BN¹¹⁺ at a bond length of 0.4, 2pσ state: a lower bound for an excited state, by cutting at its nodes

An electron moves around two fixed nuclei on the z axis: A, of charge 7, at z = −0.2, and B, of charge 5, at z = 0.2. Its distances are a from A and b from B. In atomic units, without the constant Coulomb energy between A and B,
  H = −∇²/2 + V, with V = −7/a − 5/b.
Use the prolate spheroidal coordinates λ = 5(a + b)/2 and μ = 5(a − b)/2, and let p = λ² − μ², so that λ ≥ 1, −1 ≤ μ ≤ 1 and V = 10μ/p − 60λ/p. The eigenfunctions with angular momentum 0 about the axis can be taken to be a function of λ times a function of μ. E is the energy of the one with no nodes in λ and one node in μ, named here by its united-atom limit. Numerically, E ≈ −23.9054 (computed). The task is to prove E ≥ −23.95 without a basis set.

On functions of λ and μ, 0.08p(H + 23.95) acts as the sum of
  L = −(λ² − 1)∂²/∂λ² − 2λ∂/∂λ + 1.916λ² − 4.8λ and
  M = −(1 − μ²)∂²/∂μ² + 2μ∂/∂μ + 0.8μ − 1.916μ².
Let F be L's eigenvalue with no nodes, and G be M's with one node. If −23.95 is replaced by a higher energy, F + G falls, because p > 0, and it vanishes at E. So the claim is that F + G ≥ 0. Numerically F ≈ −0.93719 and G ≈ 0.94335, so the two lower bounds can afford to lose 0.00616 between them.

To bound an eigenvalue with n nodes, cut the range at any n points. Vanishing there is n conditions, so by the min–max principle the eigenvalue is at least the lowest of the pieces' own lowest eigenvalues, for functions that vanish at the cuts. Nothing is lost if the cuts are at the true nodes. By Barta's inequality, a piece's lowest eigenvalue is at least the infimum of w = Lφ/φ, or Mφ/φ, for any smooth φ that is positive inside it. Take φ to be exp(−S) times a factor that vanishes at the cuts, with separate coefficients in S on each piece. Each round works on one variable, and first tries moving its cuts, if any are free to move. If there are none, or that wins back too little of the loss, it adds a term instead. The terms to try are drawn at random from a short list, with some constants sized from the computed mean of λ. They are judged by the total over the pieces, since moving the cuts can share out a gain. Optimized values are only computed. The losses come from the printed numbers, as does the final percentage, which is rounded up.

λ needs no cut.
On λ ≥ 1, with φ = exp(−αλ),
  w = −α²(λ² − 1) + (2α − 4.8)λ + 1.916λ².
The best choice is α ≈ 1.03, for which inf w ≈ −1.134.

First cut μ at the node of the united atom's spherical harmonic, μ = 0.
On −1 ≤ μ ≤ 0, with φ = −μ exp(−αμ),
  w = 2α(1 − μ²)/μ + 2 − α²(1 − μ²) + (0.8 − 2α)μ − 1.916μ².
The best choice is α ≈ 0.000, for which inf w ≈ −0.72.
On 0 ≤ μ ≤ 1, with φ = μ exp(−αμ),
  w = 2α(1 − μ²)/μ + 2 − α²(1 − μ²) + (0.8 − 2α)μ − 1.916μ².
The best choice is α ≈ 0.000, for which inf w ≈ 0.88.

Round 1. The bounds lose 0.20 on F and 1.7 on G, so work on G. The lowest piece is −1 ≤ μ ≤ 0. A piece's level rises as it shrinks, so adjust the cut numerically, towards equal bounds. Rounded, the new cut is at μ = −0.2, and inf w on the pieces is 0.20 and 0.13.

Round 2. The bounds lose 0.20 on F and 0.81 on G, so work on G. An attempt to move the cut gains little. The piece whose bound is furthest below its own computed level is −0.2 ≤ μ ≤ 1, where the best S is about 0.2084μ, for which w is 2.03, 2.02, 1.73, 1.10 and 0.49 at μ = −0.1, 0.1, 0.4, 0.7 and 0.9. Try another term in S:
  term | inf w on each piece
  1/(2 − μ) | 0.769, 0.834
  μ⁴ | 0.655, 0.722
  μ⁶ | 0.568, 0.582
  μ³ | 0.711, 0.807
  1/(2 + μ) | 0.684, 0.955
Keep 1/(2 + μ), which has the highest total, so that S = αμ + β/(2 + μ).

Round 3. The bounds lose 0.20 on F and 0.26 on G, so work on G. The lowest piece is −1 ≤ μ ≤ −0.2. A piece's level rises as it shrinks, so adjust the cut numerically, towards equal bounds. Rounded, the new cut is at μ = −0.243, and inf w on the pieces is 0.873 and 0.876.

Round 4. The bounds lose 0.20 on F and 0.070 on G, so work on F. The best S is about 1.03λ, for which w is −0.92, −1.13, −0.59, 7.07 and 48.23 at λ = 1.1, 1.5, 2.4, 4.7 and 9.2. Try another term in S:
  term | inf w
  ln(1 + λ) | −0.9514
  1/(3 + λ) | −0.9542
  ln(3 + λ) | −1.0251
Keep ln(1 + λ), so that S = αλ + β ln(1 + λ).

Round 5. The bounds lose 0.014 on F and 0.070 on G, so work on G. An attempt to move the cut gains little. The piece whose bound is furthest below its own computed level is −1 ≤ μ ≤ −0.243, where the best S is about 0.1221μ − 0.42/(2 + μ), for which w is 0.933, 0.897, 1.093, 1.329 and 1.515 at μ = −0.96, −0.8, −0.62, −0.45 and −0.3. Try another term in S:
  term | inf w on each piece
  μ⁴ | 0.9262, 0.9218
  μ² | 0.9541, 0.9360
  1/(2 − μ) | 0.9527, 0.9203
  μ⁶ | 0.9442, 0.9099
Keep μ², which has the highest total, so that S = αμ + β/(2 + μ) + γμ².

Round 6. The bounds lose 0.014 on F and 0.0074 on G, so work on F. The best S is about 1.38419λ − 0.812 ln(1 + λ), for which w is −0.937, −0.951, −0.896, −0.555 and 0.318 at λ = 1.1, 1.5, 2.4, 4.7 and 9.2. Try another term in S:
  term | inf w
  1/λ | −0.94084
  λ² | not tried, as it would send w to −∞ for large λ
  1/(1 + λ) | −0.93725
Keep 1/(1 + λ), so that S = αλ + β ln(1 + λ) + γ/(1 + λ).

Round 7. The bounds lose 0.00006 on F and 0.0074 on G, so work on G. The lowest piece is −0.243 ≤ μ ≤ 1. A piece's level rises as it shrinks, so adjust the cut numerically, towards equal bounds. Rounded, the new cut is at μ = −0.24, and inf w on the pieces is 0.94131 and 0.94102.

The bounds are now about −0.93725 and 0.94102, whose sum is safely positive. So it is enough to prove F ≥ −0.939 and G ≥ 0.939. On each piece, try subsets of the terms, and keep the fewest that leave room for rounding. Round their coefficients one at a time, optimizing the rest again. With these rounded coefficients, each piece's inequality is one for a polynomial on an interval, and is proved by Bernstein subdivision:
  λ ≥ 1: φ = exp(−S) with S = 1.381λ − 0.716 ln(1 + λ) + 0.2/(1 + λ) gives w ≥ −0.939
  −1 ≤ μ ≤ −0.24: φ = (−0.24 − μ) exp(−S) with S = 0.177μ + 0.045/(2 + μ) − 0.19μ² gives w ≥ 0.939
  −0.24 ≤ μ ≤ 1: φ = (0.24 + μ) exp(−S) with S = 0.108μ − 0.25/(2 + μ) − 0.18μ² gives w ≥ 0.939
Hence F + G ≥ 0, and E ≥ −23.95, which is within 0.19% of the computed E.